Casimir bounds for Mn₁₃ as a 13-site fragment of the face-centred cubic lattice

Sites 1, 2, 3, 4, 10, 11, 12, 13 are Mn³⁺ (s = 2); sites 5…9 are Mn⁴⁺ (s = 3/2). H = Σ J Sᵢ·Sⱼ over 28 bonds (model values, cm⁻¹):
J = 60 on 1–6, 1–8, 2–6, 2–9, 3–5, 4–7, 5–12, 6–10, 6–11, 7–13, 8–10, 9–11
J = 40 on 1–5, 2–7, 3–8, 4–9, 5–10, 7–11, 8–12, 9–13
J = 10 on 5–8, 6–8, 6–9, 7–9
J = −8 on 1–3, 2–4, 10–12, 11–13
Bound E₀, the lowest of its 4.0×10⁸ energies, by splitting H into solvable pieces.

Bounds are rounded outwards (lower ones down, upper ones up). Gaps, the slack and its shares come from the printed numbers.

If H is a sum of pieces, E₀ is at least the sum of their lowest eigenvalues. S(A) sums the spins on the sites A, so S(A)² = Σ s(s+1) + 2Σ Sᵢ·Sⱼ. Two such spins of sizes a and b, coupled to c (written a ⊗ b → c), have S(A)·S(B) = [c(c+1) − a(a+1) − b(b+1)]/2. Images are under the 8 symmetries generated by (2 11)(4 13) and (1 2)(3 4)(5 7)(8 9)(10 11)(12 13).

Minimizing each bond, E₀ ≥ −4×8×2×2 − 8×40×(3/2)×(2 + 1) − 12×60×(3/2)×(2 + 1) − 4×10×(3/2)×(3/2 + 1) = −4958. That would need S₆·S(1,2,8,9,10,11) = −4×4.5 − 2×3.75 = −25.5, below its minimum −18.

A star is a site with some of its neighbours. A linear program shares the couplings among stars:
  10 S₈·S(1,3,5,10,12) ≥ −10×(3/2)×(19/2 + 1) = −157.5; likewise S₉·S(2,4,7,11,13)
  10 S₈·S(1,3,6,10,12) ≥ −10×(3/2)×(19/2 + 1) = −157.5; likewise S₉·S(2,4,6,11,13)
  40 S₅·S(1,3,10,12) ≥ −40×(3/2)×(8 + 1) = −540; likewise S₇·S(2,4,11,13)
  60 S₆·S(1,2,10,11) ≥ −60×(3/2)×(8 + 1) = −810
  20 S₈·S(1,3,10) ≥ −20×(3/2)×(6 + 1) = −210; likewise S₈·S(1,10,12), S₉·S(2,4,11) and S₉·S(2,11,13)
  20 S₅·S(3,12) ≥ −20×(3/2)×(4 + 1) = −150; likewise S₇·S(4,13)
  −8 S₁·S₃ ≥ −8×2×2 = −32; likewise S₂·S₄, S₁₀·S₁₂ and S₁₁·S₁₃
Pairs in several pieces get their full J: 2×20 + 2×10 = 60 on 1–8; 40 + 20 = 60 on 3–5; 20 + 2×10 = 40 on 3–8 (and pairs equivalent by symmetry). So E₀ ≥ −2×157.5 − 2×157.5 − 2×540 − 810 − 4×210 − 2×150 − 4×32 = −3788. No weights do better: ⟨Sᵢ·Sⱼ⟩ = 4 on 1–3; −3 on 1–5, 3–8; −3.375 on 1–6; −3.75 on 1–8, 3–5; −2.25 on 5–8, 6–8 (and images) obeys all such inequalities at this energy. But it makes S(1,6,8)² = 13.5 + 2×(−3.375 − 3.75 − 2.25) = −5.25, below its minimum 0.

Adding triangles and tetrahedra:
  10 S₅·S(1,3,10,12) ≥ −10×(3/2)×(8 + 1) = −135; likewise S₇·S(2,4,11,13)
  55 S₆·S(1,2,10,11) ≥ −55×(3/2)×(8 + 1) = −742.5
  40 S₈·S(1,3,10,12) ≥ −40×(3/2)×(8 + 1) = −540; likewise S₉·S(2,4,11,13)
  25 S₅·S(1,3,12) ≥ −25×(3/2)×(6 + 1) = −262.5; likewise S₅·S(3,10,12), S₇·S(2,4,13) and S₇·S(4,11,13)
  2.5 S(1,5,8)² ≥ 0; likewise S(2,7,9)², S(5,8,10)² and S(7,9,11)²
  2.5 S(1,6,8)² ≥ 0; likewise S(2,6,9)², S(6,8,10)² and S(6,9,11)²
  10 S₈·S(1,10) ≥ −10×(3/2)×(4 + 1) = −75; likewise S₉·S(2,11)
  −8 S₁·S₃ ≥ −8×2×2 = −32; likewise S₂·S₄, S₁₀·S₁₂ and S₁₁·S₁₃
Pairs in several pieces get their full J: 25 + 10 + 5 = 40 on 1–5; 55 + 5 = 60 on 1–6; 40 + 10 + 2×5 = 60 on 1–8; 2×25 + 10 = 60 on 3–5; 2×5 = 10 on 5–8, 6–8 (and pairs equivalent by symmetry). Subtract the squares' s(s+1) terms, 40×3.75 + 20×6 = 270. So E₀ ≥ −2×135 − 742.5 − 2×540 − 4×262.5 − 2×75 − 4×32 − 270 = −3690.5. Bicliques such as S(5,8)·S(1,3,10,12) gain nothing.

S(A)², S(B)² and S(A)·S(B) commute, so mixed pieces are solvable too, bonded or not:
  40 S(5,8)·S(1,3,10,12) + 5 S(5,8)² is least at 3 ⊗ 8 → 5: 40×(−27) + 5×12 = −1020 [2 images]
  55.6 S₆·S(1,2,10,11) ≥ −55.6×(3/2)×(8 + 1) = −750.6
  10 S₈·S(1,6,10) + 2.2 S(1,6,10)² is least at 3/2 ⊗ 5/2 → 1: 10×(−5.25) + 2.2×8.75 = −33.25 [2 images]
  20 S₅·S(3,12) ≥ −20×(3/2)×(4 + 1) = −150; likewise S₇·S(4,13)
  10 S₈·S(1,10) − 2.2 S(1,10)² is least at 3/2 ⊗ 4 → 5/2: 10×(−7.5) − 2.2×20 = −119 [2 images]
  −8 S₁·S₃ ≥ −8×2×2 = −32; likewise S₂·S₄, S₁₀·S₁₂ and S₁₁·S₁₃
Pairs in several pieces get their full J: 55.6 + 4.4 = 60 on 1–6; 40 + 2×10 = 60 on 1–8; 4.4 − 4.4 = 0 on 1–10; 40 + 20 = 60 on 3–5 (and pairs equivalent by symmetry). Subtract the squares' s(s+1) terms, 24.4×3.75 = 91.5. So E₀ ≥ −2×1020 − 750.6 − 2×33.25 − 2×150 − 2×119 − 4×32 − 91.5 = −3614.6.

Any state's mean energy bounds E₀ from above. A collinear state with 5…9 down frustrates 5–8, 6–8, 6–9, 7–9 and gives −12×180 − 8×120 − 4×32 + 4×22.5 = −3158. In a coupled state Sᵢ acts as gᵢS(A) (projection theorem), with g = 1 at first. Joining A to B adds the energy K times the product S(A)·S(B), where K = Σ J gᵢgⱼ over the bonds between them:
  Align S(1,3,10,12) to 8: g = 1/4, inner bonds −2×8×4 = −64.
  Align S(2,4,11,13) to 8: g = 1/4, inner bonds −2×8×4 = −64.
  Align S(5,8) to 3: g = 1/2, inner bonds 10×2.25 = 22.5.
  Align S(7,9) to 3: g = 1/2, inner bonds 10×2.25 = 22.5.
  S(2,4,11,13) with S(7,9), 8 ⊗ 3 → 5: product (30 − 72 − 12)/2 = −27, K = 4×40×(1/4)×(1/2) + 4×60×(1/4)×(1/2) = 50, energy −1350; g scales by (72 − 27)/30 = 3/2 and −1/2.
  S(1,3,10,12) with S(5,8), 8 ⊗ 3 → 5: product (30 − 72 − 12)/2 = −27, K = 4×40×(1/4)×(1/2) + 4×60×(1/4)×(1/2) = 50, energy −1350; g scales by (72 − 27)/30 = 3/2 and −1/2.
  S(1,3,5,8,10,12) with S(2,4,7,9,11,13), 5 ⊗ 5 → 10: product (110 − 30 − 30)/2 = 25, K = 0, energy 0; g scales by 1/2 and 1/2.
  S(1…5,7…13) with S₆, 10 ⊗ 3/2 → 17/2: product (80.75 − 110 − 3.75)/2 = −16.5, K = 4×60×(3/16) + 2×10×(−1/8) = 42.5, energy −701.25.
So E₀ ≤ −2×64 + 2×22.5 − 2×1350 − 701.25 = −3484.25, with S = 17/2.

method | certified E₀ | relative gap to −3530.6
28 bonds | ≥ −4958.0 | 40%
+ 283 stars | ≥ −3788.0 | 7.3%
+ 24 triangles and tetrahedra | ≥ −3690.5 | 4.5%
+ 50 bicliques | ≥ −3690.5 | 4.5%
13 pieces as above | ≥ −3614.6 | 2.4%
SDP, ⟨O†O⟩ ≥ 0 for O linear in the spins (23 moments, <0.1 s) | ≥ −4975.2 | 41%
SDP, O quadratic (632 moments, 0.8 s) | ≥ −3533.1 | 0.071%
collinear | ≤ −3158.0 | 11%
coupled | ≤ −3484.2 | 1.3%
matrix-product state (80 multiplets kept, S = 17/2, 3 s) | ≤ −3530.6 | 0

Uncertified ⟨Sᵢ·Sⱼ⟩, averaged over images, in the matrix-product state (coupled state in brackets): 3.93 (4.00) on 1–3, −3.18 (−3.38) on 1–5, −3.30 (−3.09) on 1–6, −3.43 (−3.38) on 1–8, −3.51 (−3.38) on 3–5, −3.28 (−3.38) on 3–8, 2.23 (2.25) on 5–8, 2.06 (2.06) on 6–8. The last split's slack, −3530.6 + 3614.6 = 84, divides among its pieces by how far their means in that state (from unrounded correlations) exceed their minima:
piece | mean | minimum | share with images
20 S₅·S(3,12) | −140.3 | −150 | 23%
10 S₈·S(1,6,10) + 2.2 S(1,6,10)² | −24.8 | −33.25 | 20%
55.6 S₆·S(1,2,10,11) | −734 | −750.6 | 20%
40 S(5,8)·S(1,3,10,12) + 5 S(5,8)² | −1012.0 | −1020 | 19%
10 S₈·S(1,10) − 2.2 S(1,10)² | −112.6 | −119 | 15%
−8 S₁·S₃ | −31.40 | −32 | 3%